Klein–Gordon levels of a pion bound to a hollow Ca nucleus, from both sides

In the continuum in three dimensions (ħ = c = 1, unit mass), (E − V)²ψ = (1 − ∇²)ψ with V = −0.146/2.3 for r < 2.3 and −0.146/r beyond. This models a fixed nucleus with Z = 20, with rounded parameters and no other forces, and mc² is taken as 139.6 MeV. Bound the lowest positive E for ℓ = 0, ℓ = 1 and ℓ = 2. Errors are relative to the binding energy 1 − E.

Bounds are rounded outwards (lower ones down, upper ones up). Errors come from the printed numbers; those marked "under" are worst cases, rounded up.

In each sector, and for any φ(r), completing a square gives 1 − ∇² ≥ M = 1 + φ′ + (2ℓ + 2)φ/r − φ². A solution needs (E − V)² ≥ M somewhere, and V ≤ 0, so E ≥ inf L with L = V + √M. From above, a trial energy E < 1 is at or above the level once ⟨(E − V)²⟩ ≥ 1 + ⟨p²⟩ in some state, so any reduced radial function u gives E ≤ ⟨V⟩ + √(1 + ⟨p²⟩ − ⟨V²⟩ + ⟨V⟩²). From a simple start, and with coefficients from convex optimization, each step adds the term that does best and can be rounded and proved in interval arithmetic, with near ties going to the shorter formula. A few of the others, picked by rank, are compared with it, using unrounded and uncertified optima. The tables give L at a few radii, the lower bound's error, and the time to round and prove it. Errors are measured from the middle of a validated node count's interval.

Take ℓ = 0. As V ≥ −0.146/r, N = ½ + √(0.25 − 0.021316) ≈ 0.978209 gives E ≥ N/√(N² + 0.021316) ≥ 0.98904 (11%).
1. With φ = 0.149, M = 0.298/r + 0.977799 and L ≥ 0.98883, tightest at r ≈ 2.3 and ∞.
2. Adding e^(−r) removes 38% of the error. That gain would be 83% as large with r e^(−2r) and 51% with 1/(50 + r). With φ = 0.144 − 0.1e^(−r), M = 0.288/r + 0.979264 − 0.2e^(−r)/r + 0.1288e^(−r) − 0.01e^(−2r) and L ≥ 0.98932, tightest at r ≈ 6.0.
A node count gives 0.99011465 < E < 0.99011466.
step | L(2) | L(5) | L(9.9) | L(17) | L(30) | error | time
1 | 0.99803 | 0.98933 | 0.98919 | 0.98907 | 0.98898 | 13% | 20 ms
2 | 0.99811 | 0.98936 | 0.98942 | 0.98951 | 0.98955 | 8.0% | 70 ms
u = r e^(−0.13r) has ⟨p²⟩ = 0.0169, ⟨V⟩ ≈ −0.0181336 and ⟨V²⟩ ≈ 0.0004885, so the root is about 1.0083354 and E ≤ 0.990202 (0.88%). u = r e^(−0.137√(r² + 4)) has ⟨p²⟩ ≈ 0.01733043, ⟨V⟩ ≈ −0.01842846 and ⟨V²⟩ ≈ 0.00049528, so the root is about 1.00855082 and E ≤ 0.9901224 (0.078%). The Schrödinger level, near 0.990227 with its rest mass, is too high by about 1.1%.

Take ℓ = 1. As V ≥ −0.146/r, N = ½ + √(2.25 − 0.021316) ≈ 1.992878 gives E ≥ N/√(N² + 0.021316) ≥ 0.99732717 (0.019%).
1. With φ = 0.0752, M = 0.3008/r + 0.99434496 and L ≥ 0.99716, tightest at r = ∞.
2. Adding r/(1 + r²) removes 99.5% of the error. That gain would be 99% as large with 1/(1 + r). With φ = 0.07306 + 0.0076r/(1 + r²), M = 0.29224/r + 0.9946622364 + 0.038/(1 + r²) − 0.001110512r/(1 + r²) − 0.01525776r²/(1 + r²)² and L ≥ 0.99732684, tightest at r ≈ 32.
3. Adding r/(25 + r²) removes 35% of the error. That gain would be 93% as large with r e^(−r). With φ = 0.073065 + 0.0078r/(1 + r²) − 0.00065r/(25 + r²), φ′ + 4φ/r = 0.29226/r + 0.0078(5 + 3r²)/(1 + r²)² − 0.00065(125 + 3r²)/(25 + r²)² and L ≥ 0.99732713, tightest at r ≈ 23.
A node count gives 0.9973276668 < E < 0.9973276669.
step | L(9) | L(19) | L(32) | L(50) | L(80) | error | time
1 | 0.99757 | 0.99739 | 0.99731 | 0.99726 | 0.99723 | 6.3% | 20 ms
2 | 0.99733146 | 0.99732720 | 0.99732685 | 0.99732693 | 0.99732710 | 0.031% | 0.1 s
3 | 0.99732776 | 0.99732714 | 0.99732714 | 0.99732715 | 0.99732716 | 0.020% | 0.2 s
u = r² e^(−0.073r) has ⟨p²⟩ = 0.005329, ⟨V⟩ ≈ −0.0053285478 and ⟨V²⟩ ≈ 0.0000377867, so the root is about 1.0026562755 and E ≤ 0.997327728 (0.0023%).

Take ℓ = 2. As V ≥ −0.146/r, N = ½ + √(6.25 − 0.021316) ≈ 2.995733159 gives E ≥ N/√(N² + 0.021316) ≥ 0.998814513390 (under 0.00001%).
1. With φ = 0.0502, M = 0.3012/r + 0.99747996 and L ≥ 0.998739, tightest at r = ∞.
2. Adding r/(4 + r²) removes 99.6% of the error. That gain would be 99.9% as large with 1/(2 + r). With φ = 0.048655 + 0.0065r/(4 + r²), M = 0.29193/r + 0.997632690975 + 0.0455/(4 + r²) − 0.000632515r/(4 + r²) − 0.01304225r²/(4 + r²)² and L ≥ 0.99881422, tightest at r ≈ 63.
3. Adding e^(−0.5r) removes 96% of the error. That gain would be 99.8% as large with r e^(−0.5r). With φ = 0.048677 + 0.00437r/(4 + r²) + 0.002e^(−0.5r), φ′ + 6φ/r = 0.292062/r + 0.00437(28 + 5r²)/(4 + r²)² + 0.001(12/r − 1)e^(−0.5r) and L ≥ 0.998814501, tightest at r ≈ 61.
A node count gives 0.9988145134 < E < 0.9988145135.
step | L(20) | L(45) | L(68) | L(99) | L(100) | error | time
1 | 0.998950 | 0.998840 | 0.998807 | 0.998786 | 0.998786 | 6.4% | 20 ms
2 | 0.99882054 | 0.99881444 | 0.99881423 | 0.99881441 | 0.99881442 | 0.025% | 0.1 s
3 | 0.998814712 | 0.998814510 | 0.998814502 | 0.998814512 | 0.998814512 | 0.0011% | 0.2 s
u = r³ e^(−0.049r) has ⟨p²⟩ = 0.002401, ⟨V⟩ ≈ −0.0023846666 and ⟨V²⟩ ≈ 0.0000068240, so the root is about 1.0011992123 and E ≤ 0.998814546 (0.0027%). u = r^3.01 e^(−0.0489r) has ⟨p²⟩ ≈ 0.00237535321, ⟨V⟩ ≈ −0.00237189364 and ⟨V²⟩ ≈ 0.00000674657, so the root is about 1.00118641247 and E ≤ 0.9988145189 (0.00046%).

Without the node counts, the best bounds above put the steps from one of these levels to the next between 1.00 and 1.12 MeV, and between 0.207555 and 0.207634 MeV.